A particle in a polyiamond of eleven triangles

·· ·· ▲A ▼B ▲C ··
▼D ▲E ▼F ▲G ▼H ▲I
▲J ▼K ·· ·· ·· ··

These equilateral triangles of side 1 are joined along their common edges. Bound the lowest eigenvalue λ₁ of the continuum −∇² with hard walls. Where is the particle?

Bounds are rounded outwards (lower ones down, upper ones up), and the tabulated levels μ are rounded down. Gaps come from the printed bounds.

The area is 11√3/4, so Faber–Krahn gives λ₁ ≥ 3.814. Along the three lattice directions, chord lengths ℓ are at most (3, 3, 2) in E and F; (3, 2, 2) in A, B, G and H; (2, 2, 2) in C. Each chord costs at least π²/ℓ², |∇ψ|² is 2/3 of the three squared derivatives' sum, and no triangle, listed or not, has a smaller Σ1/ℓ² than the first, so λ₁ ≥ (2π²/3)(1/9 + 1/9 + 1/4) ≥ 3.107.

Crouzeix–Raviart functions are linear on each triangle and match only at edge midpoints. Their lowest level μ obeys μu = 16u − 4s, where s sums u over the other edges of an edge's two triangles. By Collatz–Wielandt, the largest s/u for any positive u on the 11 inner edges bounds μ from below:

edge | u | s | s/u ≤
AB | 36 | 74 + 28 = 102 | 2.834
AF | 74 | 36 + 95 + 79 = 210 | 2.838
BC | 28 | 36 + 42 = 78 | 2.786
CH | 42 | 28 + 55 + 35 = 118 | 2.810
DE | 55 | 95 + 61 = 156 | 2.837
EF | 95 | 74 + 55 + 61 + 79 = 269 | 2.832
EK | 61 | 55 + 95 + 22 = 172 | 2.820
FG | 79 | 74 + 95 + 55 = 224 | 2.836
GH | 55 | 42 + 79 + 35 = 156 | 2.837
HI | 35 | 42 + 55 = 97 | 2.772
JK | 22 | 61 | 2.773

So μ ≥ 16 − 4×105/37 = 172/37, from AF. Liu's bound 1/λ₁ ≤ 1/μ + (0.1893h)² allows for what such functions miss on triangles of side h. With h = 1 it gives λ₁ ≥ 3.984. From above, take a continuous piecewise linear ψ with these values on the lattice with h = 1/2, where dots lie on the wall:

             ·   ·   ·
           ·  11  11   ·
 ·   ·   ·  13  19  13   ·
   ·   3   8  14  13   7   ·
     ·   3   ·   ·   ·   ·   ·
   ·   1   ·
 ·   ·   ·

With Σψ² = 1438 and Σψψ′ = 2823 over neighbouring pairs, λ₁ ≤ 32(4314 − 2823)/(4314 + 2823) ≤ 6.686. On finer meshes, the same two methods give:

h | edges | μ | lower | upper | gap/upper | time
1/2 | 55 | 5.625 | 5.355 | 6.677 | 20% | 6 ms
1/4 | 242 | 5.8652 | 5.789 | 6.166 | 6.1% | 10 ms
1/8 | 1012 | 5.937 | 5.917 | 6.026 | 1.8% | 20 ms
1/16 | 4136 | 5.959 | 5.954 | 5.986 | 0.53% | 0.1 s (also bounding λ₂ to λ₅)

Given λ₂ ≥ 10.5 from the last mesh, Lehmann–Goerisch with 1197 quartic functions narrows this to 5.969574 ≤ λ₁ ≤ 5.969655.

From the largest down, the probabilities in the best trial state, and in brackets those of the Crouzeix–Raviart eigenvector at h = 1 (both uncertified), are F 23.3% (29.2%), H 17.5% (8.0%), G 16.0% (12.8%), A 13.6% (9.5%), C 12.1% (3.3%), B 11.0% (2.8%), E 4.7% (22.1%), I 0.8% (1.6%), K 0.6% (5.8%), D 0.4% (4.3%) and J <0.1% (0.6%).